Two electrons in an oblate quantum dot

Two electrons in a trap with frequencies 1, 1 and 1.8 have the relative Hamiltonian H = p² + ¼[x² + y² + 3.24z²] + λ/r on ℝ³, in oscillator units, with λ = 6. E₁ ≤ E₂ ≤ … are its singlet levels that are odd in z, with angular momentum 1 about that axis.

Bounds, including ρ, are rounded outwards (lower ones down, upper ones up). Gaps come from the printed numbers.

At λ = 0, the levels 1.8(i + ½) + (j + 1), with i odd and j = 1, 3, …, begin with 4.7 at (1, 1), 6.7 at (1, 3), 8.3 at (3, 1), 8.7 at (1, 5), 10.3 at (3, 3), 10.7 at (1, 7) and 11.9 at (5, 1). The tangent 6/r ≥ 9/2.79 − 3r²/2.79³ takes 0.55255 off each squared trap frequency, leaving modes 1.6393 and 0.6689. So E₁ ≥ 7.022 from 3.2258 + 1.5 × 1.6393 + 2 × 0.6689 and E₂ ≥ 8.360 from 3.2258 + 1.5 × 1.6393 + 4 × 0.6689.

Trial functions are rᵏ Y(l, m = 1) exp(−0.325r²), with θ the angle from the z axis and |l| ≤ k ≤ D. H sends rᵏ to [l(l + 1) − k(k + 1)]rᵏ⁻² + λrᵏ⁻¹ + (1.3k + 1.95)rᵏ + (−0.1725 + 0.56 cos²θ)rᵏ⁺², and between l = 2, 4 and 6, cos²θ has diagonal 3/7, 37/77, 27/55 and couplings √(8/147) and √(280/4719).

Levels rise with λ, and if Eₙ₊₁ ≥ ρ, a state with mean η < ρ and variance σ² proves Eₙ ≥ η − σ²/(ρ − η). So start from E₇ ≥ 11.9, and raise λ while the Ritz value of E₆ (D = 28) stays under that.
λ | Ritz values just below η | η − σ²/(ρ − η) | from here on
3.5 | 8.07, 9.66, 9.95, 11.49 | 11.8578 − (1.8×10⁻¹⁰)/(11.9 − 11.8578) | E₆ ≥ 11.857
4.5 | 6.68, 8.44, 10.02, 10.31 | 11.8132 − (7.1×10⁻¹²)/(11.857 − 11.8132) | E₅ ≥ 11.813
6 | 7.28, 8.99, 10.55 | 10.8307 − (4.5×10⁻¹²)/(11.813 − 10.8307) | E₄ ≥ 10.83

At λ = 6, take ρ = 10.83. On the lowest three Ritz vectors, each negative eigenvalue μ of H − ρ against (H − ρ)² gives one of Lehmann's lower bounds ρ + 1/μ, from E₃ down. E₁'s gap is relative to its Coulomb shift 2.58.
D | functions | E₃ | E₂ | E₁ | σ² for E₁ | gap | time
4 | 4 | [8.38, 11.13] | [7.20, 9.74] | ≤ 7.356 | 0.26 | – | 6 ms
6 | 9 | [8.83, 10.67] | [7.92, 9.13] | [7.273, 7.290] | 0.042 | 0.66% | 9 ms
8 | 16 | [10.11, 10.58] | [8.944, 9.008] | [7.2813, 7.2826] | 0.0041 | 0.050% | 10 ms
12 | 36 | [10.538, 10.553] | [8.98938, 8.99003] | [7.2820457, 7.2820504] | 1.6×10⁻⁵ | 0.00018% | 20 ms
16 | 64 | [10.551757, 10.551851] | [8.9899212, 8.9899238] | [7.282049199, 7.282049211] | 3.6×10⁻⁸ | 4.7×10⁻⁷% | 30 ms
For E₁ alone, ρ = 8.360 would have served too. E₁'s trial state has weights 0.8356, 0.1506, 0.0130, 0.0008 in l = 2, 4, 6, 8, and under 0.0001 in each other l.